Three electrons in a harmonic trap with a barrier, in one dimension

Three electrons (ħ = m = 1) move in the continuum on the whole line, in the potential v(x) = 0.5x² + 3 exp(−(x − 0.5)²). They have the softened Coulomb repulsion w(r) = 1/√(r² + 0.0625). E is the lowest doublet, and E′ the lowest quartet.

Bounds, including those on v, orbital energies and Onsager's cost, are rounded outwards (lower ones down, upper ones up). Gaps come from the printed numbers.

Cutting the line at ±5 with Neumann conditions can only lower E, and v ≥ 12.500 outside. With one, two or three electrons out there, their repulsion dropped and the rest bounded as below, the energy is at least 4.833 + 12.500 = 17.333, 1.638 + 2 × 12.500 = 26.638 or 3 × 12.500 = 37.500. So a lower bound for |x| < 5 holds on the whole line, up to 17.333.

Inside the cuts, orbitals 1 to 4 have energies of at least 1.638, 2.854, 3.272, 4.298. Dropping w gives E ≥ 2 × 1.638 + 2.854 = 6.130.

Onsager: w is positive definite, so the three electrons with countercharges 0.6, 0.7 and 0.6 at −1.5, −0.75 and 1.75 have energy ≥ 0, self-terms included. In place of their repulsion, v gains 0.6w(|x + 1.5|) + 0.7w(|x + 0.75|) + 0.6w(|x − 1.75|), at a cost of ½(3 + 0.6² + 0.7² + 0.6²)w(0) + 0.42w(0.75) + 0.42w(2.5) + 0.36w(3.25) ≤ 9.229. The new levels inside the cuts give E ≥ 2 × 4.317 + 4.703 − 9.229 = 4.108, worse than dropping w.

A preliminary trial state gives E ≤ 8.76. Bazley's inequality w ≥ P[P(w + c)⁻¹P]⁻¹P − c holds for any projection P and shift c > 0. If P keeps the orbital products with energy under the cutoff 8.76 + 3c, all others stay at or above 8.76, and a finite matrix gives the bound. Projected singly, the pairs in the orbitals (1,1,2), even or odd under exchange, would trade means for harmonic means:
pair | number | ⟨w⟩ | 1/⟨1/(w + 0.1)⟩ − 0.1
(1,1) even | 1 | 1.928 | 1.390
(1,2) odd | 1.5 | 0.737 − 0.167 ≈ 0.570 | 0.464
(1,2) even | 0.5 | 0.737 + 0.167 ≈ 0.904 | 0.540
First order is about 6.130 + 1.928 + 1.5 × 0.570 + 0.5 × 0.904 ≈ 9.365. The cutoff 9.06 keeps eleven doublets and gives 8.514. The best trial state's main configurations in the first eight orbitals have these uncertified weights.
orbitals | energy | in that matrix's lowest state | in the best trial state
(1,1,2) | 2 × 1.638 + 2.854 = 6.130 | 0.7478 | 0.6990
(1,1,3) | 2 × 1.638 + 3.272 = 6.548 | 0.2069 | 0.1919
(1,2,4) | 1.638 + 2.854 + 4.298 = 8.790 | 0.0083 | 0.0223
(1,1,4) | 2 × 1.638 + 4.298 = 7.574 | 0.0169 | 0.0196
(2,3,3) | 2.854 + 2 × 3.272 = 9.398 | left out | 0.0188
(1,2,3) | 1.638 + 2.854 + 3.272 = 7.764 | 0.0140 | 0.0130
(2,2,3) | 2 × 2.854 + 3.272 = 8.980 | 0.0042 | 0.0106
all others | – | 0.0019 | 0.0248

Rayleigh–Ritz with walls at ±5 gives upper bounds, and gaps are relative to w's effect, 2.61.
c | cutoff | Neumann states | lower | upper | gap | time
0.1 | 9.06 | 11 | 8.51 | 8.90 | 15% | 30 ms
0.7 | 10.86 | 28 | 8.65 | 8.79 | 5.4% | 30 ms
1.5 | 13.26 | 69 | 8.701 | 8.756 | 2.1% | 30 ms
3 | 17.76 | 213 | 8.724 | 8.747 | 0.88% | 50 ms
7 | 29.76 | 1107 | 8.7377 | 8.7421 | 0.17% | 0.55 s
So 8.7377 ≤ E ≤ 8.7421. The trial state has ⟨Σw⟩ ≈ 2.23 and largest natural occupations 1.918, 1.000, 0.072, 0.008.

The same method encloses the other state.
state | bound without w (inside the cuts) | main orbitals and weight | lower | upper | minus E
lowest quartet | 7.764 | (1,2,3), 96% | 9.45279 | 9.45321 | [0.71069, 0.71551]

Other repulsions give:
w | E | E′ − E
0.1/√(r² + 0.0625) | [6.44191, 6.44229] | [1.49927, 1.49969]
0.25/√(r² + 0.0625) | [6.8757, 6.8775] | [1.32591, 1.32786]
0.5/√(r² + 0.0625) | [7.5424, 7.5473] | [1.08299, 1.08832]
1.5/√(r² + 0.0625) | [9.7767, 9.7849] | [0.4527, 0.4624]